From density inequalities to an energy bound: Lr⁵⁺

The lawrencium ion Lr⁵⁺ has 98 electrons and a fixed nucleus, with H = Σᵢ(−½∇ᵢ² − 103/rᵢ) + W (continuum, nonrelativistic, atomic units), where W sums 1/rᵢⱼ over 4753 pairs. A state with density ρ has kinetic energy T ≥ K∫ρ^(5/3) with K = 2.235 (Lieb–Thirring, with Frank, Hundertmark, Jex and Nam's constant), and ⟨W⟩ ≥ D(ρ) − C∫ρ^(4/3) with C = 1.68 (Lieb–Oxford), where D is the Hartree energy. Use them to bound Lr⁵⁺'s lowest energy E.

Bounds are rounded outwards (lower ones down, upper ones up). Gaps and percentages come from the printed numbers.

The Hartree–Fock determinant [Xe] 4f¹⁴ 5d¹⁰ 5f¹⁴ 6s² 6p⁴ ³P gives E ≤ −33552. It has T = 33552 against K∫ρ^(5/3) = 25010, and a repulsion 519 below its Hartree energy against the allowance C∫ρ^(4/3) = 1140 (ρ spherically averaged). So Lieb–Thirring gives away 8542, or 25% of T, and Lieb–Oxford 621.

Without W, Lieb–Thirring gives E ≥ −1.471 × 103² × 98^(1/3) ≥ −71950, where the exact shells give −103²(2/2 + 8/8 + 18/18 + 32/32 + 38/50) ≥ −50499. To keep W, use D(ρ) ≥ ∫Vρ − D(σ), which drops D(ρ − σ) ≥ 0. Here σ is a sum of Gaussians of charges q and radii a, with the potential V = Σq erf(r/a)/r. Then E ≥ 98μ − D(σ) + ∫min[Kρ^(5/3) − Cρ^(4/3) − (103/r − V + μ)ρ], minimized over ρ at each point. With (q, a) = (2.5, 0.01), (14.1, 0.048), (37.7, 0.16), (42.2, 0.5) and μ = −4.4, E ≥ −50610. That is still 111 below the bare shells.

Instead, apply Lieb–Thirring only to a share ε of T, just to tame the concave term, and keep the rest exact. As f(ρ) = εKρ^(5/3) − Cρ^(4/3) ≥ −C²ρ/(4εK), that costs about εT + 98C²/(4εK) = 33552ε + 30.9/ε, which suggests ε ≈ 0.030. The full bound is best at ε = 0.03, which leaves 98 electrons in h = −0.485∇² − 103/r + V − C²/(0.12K), a shift of about 10.5. Then (q, a) = (1.3, 0.0084), (5.3, 0.033), (14.7, 0.087), (36.6, 0.23), (38.7, 0.73) gives D(σ) ≤ 12972.50 (the unrounded sum of self-energies near 80.3, 340, 991, 2324, 818 and cross terms near 228, 247, 233, 77.8, 945, 942, 317, 2469, 873, 2088) and, per electron, the lower bounds 1s² −4781.88, 2s² −852.03, 2p⁶ −826.30, 3s² −229.77, 3p⁶ −217.17, 3d¹⁰ −193.79, 4s² −69.55, 4p⁶ −63.61, 4d¹⁰ −52.54, 4f¹⁴ −37.11, 5s² −24.93, 5p⁶ −22.48, 5d¹⁰ −18.13, 6s² −13.98, 6p⁶ −13.36, 5f¹² −12.99, so E ≥ −22121.82 − 12972.50 ≥ −35095.

A better line under f is a tangent to its convex envelope g, taken at the local value of σ: f(ρ) ≥ g(σ) + g′(σ)(ρ − σ). For ε = 0.044, g = f above ρ = (C/(2εK))³ = 623, where the determinant has about 25 electrons. Now h = −0.478∇² − 103/r + V + g′(σ), with (q, a) = (0.17, 0.0044), (1.2, 0.01), (5.5, 0.035), (14.7, 0.09), (36.6, 0.23), (38.6, 0.73). The tables give its terms at a few radii (adding V's parts as rounded), and then its filled levels beside the unscreened ones.

r | σ | V | g′(σ)
0.01 | 107000 | 17 + 101 + 173 + 184 + 179 + 60 = 714 | 263
0.03 | 14900 | 6 + 40 + 142 + 178 + 179 + 60 = 605 | 44.1
0.1 | 1520 | 2 + 12 + 55 + 130 + 169 + 59 = 427 | −4.09
0.3 | 114 | 0.6 + 4.0 + 18.3 + 49.0 + 114.1 + 56.5 = 242.5 | −7.18
1 | 2.73 | 0.2 + 1.2 + 5.5 + 14.7 + 36.6 + 36.6 = 94.8 | −7.18
3 | under 0.001 | 0.06 + 0.40 + 1.83 + 4.90 + 12.20 + 12.87 = 32.26 | −7.18

subshell | electrons | −103²/(1.912n²) | determinant's orbital energy | level ≥
1s | 2 | −5549 | −4698 | −4613.09
2s | 2 | −1387 | −842 | −830.54
2p | 6 | −1387 | −817 | −808.45
3s | 2 | −617 | −225 | −224.15
3p | 6 | −617 | −212 | −212.93
3d | 10 | −617 | −189 | −191.61
4s | 2 | −347 | −63.0 | −65.77
4p | 6 | −347 | −56.9 | −60.23
4d | 10 | −347 | −45.6 | −49.68
4f | 14 | −347 | −29.7 | −34.73
5s | 2 | −222 | −16.2 | −21.46
5p | 6 | −222 | −13.6 | −19.12
5d | 10 | −222 | −8.96 | −14.88
6s | 2 | −154 | −3.88 | −10.55
6p | 6 | −154 | −3.12 | −9.95
5f | 12 | −222 | −3.25 | −9.73

With D(σ) ≤ 12994.88 (the unrounded sum of self-energies near 2.62, 57.4, 345, 958, 2324, 814 and cross terms near 21.1, 29.9, 31.3, 30.5, 10.1, 205, 220, 215, 71.6, 945, 976, 328, 2458, 870, 2083) and ∫[σg′(σ) − g(σ)] ≤ 428.55, E ≥ −21359.88 − 12994.88 − 428.55 ≥ −34784. Other shares, with σ refitted, give:

ε | constant shift: E ≥ | tangent: E ≥ | gain
0.01 | −36469 | −36458 | 11
0.02 | −35262 | −35172 | 90
0.09 | −36652 | −35040 | 1612
0.2 | −41456 | −36051 | 5405

Evaluating each step in the determinant splits the gap (uncertified):

step | constant, ε = 0.03 | tangent, ε = 0.044
Lieb–Oxford | 621 | 621
Lieb–Thirring on εT | 256 | 376
replacing f by a line | 642 | 218
D(ρ − σ) | 5 | 3
the rest (orbital relaxation, mesh and rounding) | 19 | 14

The pointwise, constant and tangent bounds miss the determinant by 51%, 4.6% and 3.7% of its energy. In the last, Lieb–Oxford causes 50% of the gap. The bound −34784 closes 93% of the bare shells' gap. Onsager's smearing, which needs no share of T, gives the best bound, E ≥ −34058. The pointwise, constant and tangent bounds took 0.5, 1 and 7 seconds, but the constant one started from the σ of Onsager's bound, which took 7.